Frustrating spins 1/2 on a triangulated polyhedron with 10 vertices

All 10 sites have spin s = 1/2. H = Σ J Sᵢ·Sⱼ over 24 bonds:
J = 1 on 1–2, 1–9, 2–3, 2–4, 3–5, 4–5, 4–9, 5–6, 5–8, 6–7, 7–8, 7–10, 8–9, 9–10
J = x on 1–4, 2–5, 2–9, 3–4, 4–8, 5–7, 5–9, 6–8, 7–9, 8–10
As x rises from 0, bound the first point x* at which the ground state's total spin changes.

Bounds are rounded outwards (lower ones down, upper ones up), and the intercepts and slopes of the states' lines are rounded up. Percentages come from the printed bounds.

Write H = A + xB. For x ≤ 0, Lieb–Mattis applies to the sublattices {1,3,4,6,8,10} and {2,5,7,9}, of spins 6×1/2 = 3 and 4×1/2 = 2, so S = 1. Let E be the lowest energy with S = 1, and F that of the other 5 sectors. Certified diagonalization (<0.1 s) gives, at x = 0:
S | multiplets | energy ≥ | slope ⟨B⟩ ≤
0 | 42 | −4.582 | 1.684
1 | 90 | −5.285 | 2.166
2 | 75 | −3.966 | 2.229
3 | 35 | −2.097 | 2.133
4 | 9 | 0.392 | 2.265
The one sector left out has energy ≥ 3.499.

Split B into solvable pieces, with S(…) summing spins:
  0.5 S(2,7)·S(5,9) ≥ −0.5×1×(1 + 1) = −1
  0.5 S₄·S(1,3,8) ≥ −0.5×(1/2)×(3/2 + 1) = −0.625; likewise S₈·S(4,6,10)
  0.25 S(2,5,9)² ≥ 0.25×(1/2)×(3/2) = 0.1875; likewise S(5,7,9)²
  0.5 S₄·S(1,3) ≥ −0.5×(1/2)×(1 + 1) = −0.5; likewise S₈·S(6,10)
Pairs in several pieces get their full J: 2×0.5 = 1 on 1–4, 2–5, 4–8, 5–9 (and pairs equivalent by symmetry). Subtract the squares' s(s+1) terms, 1.5×0.75 = 1.125. So B ≥ −1 − 2×0.625 + 2×0.1875 − 2×0.5 − 1.125 = −4. By Weyl, F ≥ −4.582 − 4x while E's state at x = 0 gives E ≤ −5.284 + 2.166x, so x* ≥ 0.702/6.166 ≥ 0.113.

E and F are concave, so they lie above their chords and below their states' lines ⟨A⟩ + x⟨B⟩. The spin holds while one of E's lines is under F's chords, and has changed once one of F's lines is under E's chords. A coarse scan first finds the spin changed at x = 1, so start there.
x = 1: E ≥ −4.158 with line −1.081 − 3.075x, and F ≥ −4.736 (S = 0) with line −2.141 − 2.594x.
  −5.284 + 2.166x minus F's chord is −0.702 at 0 and 1.618 at 1, so x* ≥ 1×0.702/2.32 ≥ 0.30.
  −2.141 − 2.594x minus E's chord is 3.144 at 0 and −0.577 at 1, so x* ≤ 1×3.144/3.721 ≤ 0.85.
x = 0.5: E ≥ −4.273 with line −5.179 + 1.814x, and F ≥ −4.103 (S = 0) with line −4.075 − 0.053x.
  [0, 0.5] is safe: at worst, at 0.5, −4.272 < −4.103.
  −5.179 + 1.814x minus F's chord is −0.169 at 0.5 and 1.371 at 1, so x* ≥ 0.5 + 0.5×0.169/1.54 ≥ 0.55.
  −2.141 − 2.594x minus E's chord is 0.835 at 0.5 and −0.577 at 1, so x* ≤ 0.5 + 0.5×0.835/1.412 ≤ 0.80.
x = 0.7: E ≥ −3.945 with line −4.916 + 1.389x, and F ≥ −4.166 (S = 0) with line −3.788 − 0.538x.
  −5.179 + 1.814x minus F's chord is −0.169 at 0.5 and 0.2568 at 0.7, so x* ≥ 0.5 + 0.2×0.169/0.4258 ≥ 0.579.
  −3.788 − 0.538x minus E's chord is 0.216 at 0.5 and −0.2196 at 0.7, so x* ≤ 0.5 + 0.2×0.216/0.4356 ≤ 0.600.
x = 0.59: E ≥ −4.1152 with line −5.1025 + 1.6737x, and F ≥ −4.1194 (S = 0) with line −3.9419 − 0.3005x.
  −5.1025 + 1.6737x minus F's chord is −0.16265 at 0.5 and 0.004383 at 0.59, so x* ≥ 0.5 + 0.09×0.16265/0.167033 ≥ 0.5876.
  −3.9419 − 0.3005x minus E's chord is 0.18085 at 0.5 and −0.003995 at 0.59, so x* ≤ 0.5 + 0.09×0.18085/0.184845 ≤ 0.5881.

So 0.5876 ≤ x* ≤ 0.5881. The width is 0.085% of the lower end, and Weyl's bound reached 19% of that end. To first order in x, S = 0 would cross at (−4.582 + 5.285)/(2.166 − 1.684) ≈ 1.46. Classical spins start to cant near 0.606. Further diagonalization finds a ground state with S = 0 at x = 0.59, 1, 1.5, 2, 3, 5 and 10.